Diamagnetism and the Landau bound combined

(a) A particle in the plane has H = Π² + V, where Π = p − A and ħ = 2m = 1. The field curl A is B = 2r², and V = r⁴ − 4r². Enclose its lowest energy E₀ over all angular momenta.
(b) As in (a), with B = 4r².
(c) As in (a), with B = 6r².

Bounds are rounded outwards (lower ones down, upper ones up). Gaps and percentages come from the rounded numbers as printed.

(a) As [Π₁, Π₂] = iB, Π² − B is a square. By the diamagnetic inequality also Π² ≥ div W − W² for any radial field W, with div W = W′ + W/r. Mixing them in shares θ and 1 − θ gives H ≥ U = V + θB + (1 − θ)(div W − W²).

θ = 1 has U = r⁴ − 2r², and
  U + 1 = r⁴ − 2r² + 1 = (r² − 1)² ≥ 0
so E₀ ≥ −1.

θ = 0 with W = r² − r has
  U = r⁴ − 4r² + (−r⁴ + 2r³ − r² + 3r − 2) = 2r³ − 5r² + 3r − 2
  U + 11/5 = 2r³ − 5r² + 3r + 1/5 = 2r(r − 13/10)² + (1/5)(r − 1)² + r/50 ≥ 0
so E₀ ≥ −11/5 = −2.2.

θ = 9/10 with W = 3r² − 5r/2 has
  U = r⁴ − 4r² + (9/10)·2r² + (1/10)(−9r⁴ + 15r³ − 25r²/4 + 9r − 5) = r⁴/10 + 3r³/2 − 113r²/40 + 9r/10 − 1/2
  U + 21/25 = r⁴/10 + 3r³/2 − 113r²/40 + 9r/10 + 17/50 = (r − 1)²(r²/10 + 17r/10 + 1/10) + (3/8)(r − 4/5)² ≥ 0
so E₀ ≥ −21/25 = −0.84.

Upper bound. Take A azimuthal, of size r³/2. Radial states see the potential r⁶/4 + r⁴ − 4r². Take ψ = (1 + 4r²/3)φ with φ = e^(−r²), so that ψ′/φ = 2r/3 − 8r³/3. Averaging over the normalized φ², ⟨rⁿ⁺²⟩/⟨rⁿ⟩ = (n + 2)/4, so ⟨r²⟩ = 1/2, ⟨r⁴⟩ = 1/2, ⟨r⁶⟩ = 3/4, ⟨r⁸⟩ = 3/2 and ⟨r¹⁰⟩ = 15/4. Then
  norm = ⟨16r⁴/9 + 8r²/3 + 1⟩ = 8/9 + 4/3 + 1 = 29/9
  kinetic = ⟨64r⁶/9 − 32r⁴/9 + 4r²/9⟩ = 16/3 − 16/9 + 2/9 = 34/9
  potential = ⟨4r¹⁰/9 + 22r⁸/9 − 151r⁶/36 − 29r⁴/3 − 4r²⟩ = 5/3 + 11/3 − 151/48 − 29/6 − 2 = −223/48
and E₀ ≤ (34/9 − 223/48)/(29/9) = −125/464 < −0.26.

So −0.84 ≤ E₀ ≤ −0.26, a gap of 28% of ⟨Π²⟩ (2.05). Numerically (uncertified) E₀ ≈ −0.374. On the same scale the lower bounds −1.00, −2.20 and −0.84 miss it by 31%, 89% and 23%, and the upper by 5.6%.

(b) θ = 1 has U = r⁴, and so E₀ ≥ 0.

θ = 0 with W = r² − r has
  U = r⁴ − 4r² + (−r⁴ + 2r³ − r² + 3r − 2) = 2r³ − 5r² + 3r − 2
  U + 11/5 = 2r³ − 5r² + 3r + 1/5 = 2r(r − 13/10)² + (1/5)(r − 1)² + r/50 ≥ 0
so E₀ ≥ −11/5 = −2.2.

θ = 3/4 with W = 5r²/3 + 1/6 has
  U = r⁴ − 4r² + (3/4)·4r² + (1/4)(−25r⁴/9 − 5r²/9 + 5r − 1/36 + 1/(6r)) = 11r⁴/36 − 41r²/36 + 5r/4 − 1/144 + 1/(24r)
  r(U − 3/8) = 11r⁵/36 − 41r³/36 + 5r²/4 − 55r/144 + 1/24 = (r − 1)²[(r − 1/4)²(11r/36 + 2/3) + 7r²/72 + r/64] + 11r³/144 ≥ 0
so E₀ ≥ 3/8 = 0.375.

Upper bound. Take A azimuthal, of size r³. Radial states see the potential r⁶ + r⁴ − 4r². Take ψ = (1 + 2r²)φ with φ = e^(−3r²/2), so that ψ′/φ = r − 6r³. Averaging over the normalized φ², ⟨rⁿ⁺²⟩/⟨rⁿ⟩ = (n + 2)/6, so ⟨r²⟩ = 1/3, ⟨r⁴⟩ = 2/9, ⟨r⁶⟩ = 2/9, ⟨r⁸⟩ = 8/27 and ⟨r¹⁰⟩ = 40/81. Then
  norm = ⟨4r⁴ + 4r² + 1⟩ = 8/9 + 4/3 + 1 = 29/9
  kinetic = ⟨36r⁶ − 12r⁴ + r²⟩ = 8 − 8/3 + 1/3 = 17/3
  potential = ⟨4r¹⁰ + 8r⁸ − 11r⁶ − 15r⁴ − 4r²⟩ = 160/81 + 64/27 − 22/9 − 10/3 − 4/3 = −224/81
and E₀ ≤ (17/3 − 224/81)/(29/9) = 235/261 < 0.901.

So 0.375 ≤ E₀ ≤ 0.901, a gap of 19% of ⟨Π²⟩ (2.76). Numerically (uncertified) E₀ ≈ 0.8379. On the same scale the lower bounds 0.000, −2.200 and 0.375 miss it by 30%, 110% and 17%, and the upper by 2.3%.

(c) θ = 1 has U = r⁴ + 2r², and so E₀ ≥ 0.

θ = 0 with W = r² − r has
  U = r⁴ − 4r² + (−r⁴ + 2r³ − r² + 3r − 2) = 2r³ − 5r² + 3r − 2
  U + 11/5 = 2r³ − 5r² + 3r + 1/5 = 2r(r − 13/10)² + (1/5)(r − 1)² + r/50 ≥ 0
so E₀ ≥ −11/5 = −2.2.

θ = 3/4 with W = r²/3 + 7r/3 has
  U = r⁴ − 4r² + (3/4)·6r² + (1/4)(−r⁴/9 − 14r³/9 − 49r²/9 + r + 14/3) = 35r⁴/36 − 7r³/18 − 31r²/36 + r/4 + 7/6
  U − 121/125 = (r − 4/5)²(35r²/36 + 7r/6 + 149/480) + 7r²/96 ≥ 0
so E₀ ≥ 121/125 > 0.96.

Upper bound. Take A azimuthal, of size 3r³/2. Radial states see the potential 9r⁶/4 + r⁴ − 4r². Take ψ = (1 + 5r²/2)φ with φ = e^(−2r²), so that ψ′/φ = r − 10r³. Averaging over the normalized φ², ⟨rⁿ⁺²⟩/⟨rⁿ⟩ = (n + 2)/8, so ⟨r²⟩ = 1/4, ⟨r⁴⟩ = 1/8, ⟨r⁶⟩ = 3/32, ⟨r⁸⟩ = 3/32 and ⟨r¹⁰⟩ = 15/128. Then
  norm = ⟨25r⁴/4 + 5r² + 1⟩ = 25/32 + 5/4 + 1 = 97/32
  kinetic = ⟨100r⁶ − 20r⁴ + r²⟩ = 75/8 − 5/2 + 1/4 = 57/8
  potential = ⟨225r¹⁰/16 + 35r⁸/2 − 71r⁶/4 − 19r⁴ − 4r²⟩ = 3375/2048 + 105/64 − 213/128 − 19/8 − 1 = −3585/2048
and E₀ ≤ (57/8 − 3585/2048)/(97/32) = 11007/6208 < 1.78.

So 0.96 ≤ E₀ ≤ 1.78, a gap of 25% of ⟨Π²⟩ (3.30). Numerically (uncertified) E₀ ≈ 1.692. On the same scale the lower bounds 0.00, −2.20 and 0.96 miss it by 51%, 118% and 22%, and the upper by 2.7%.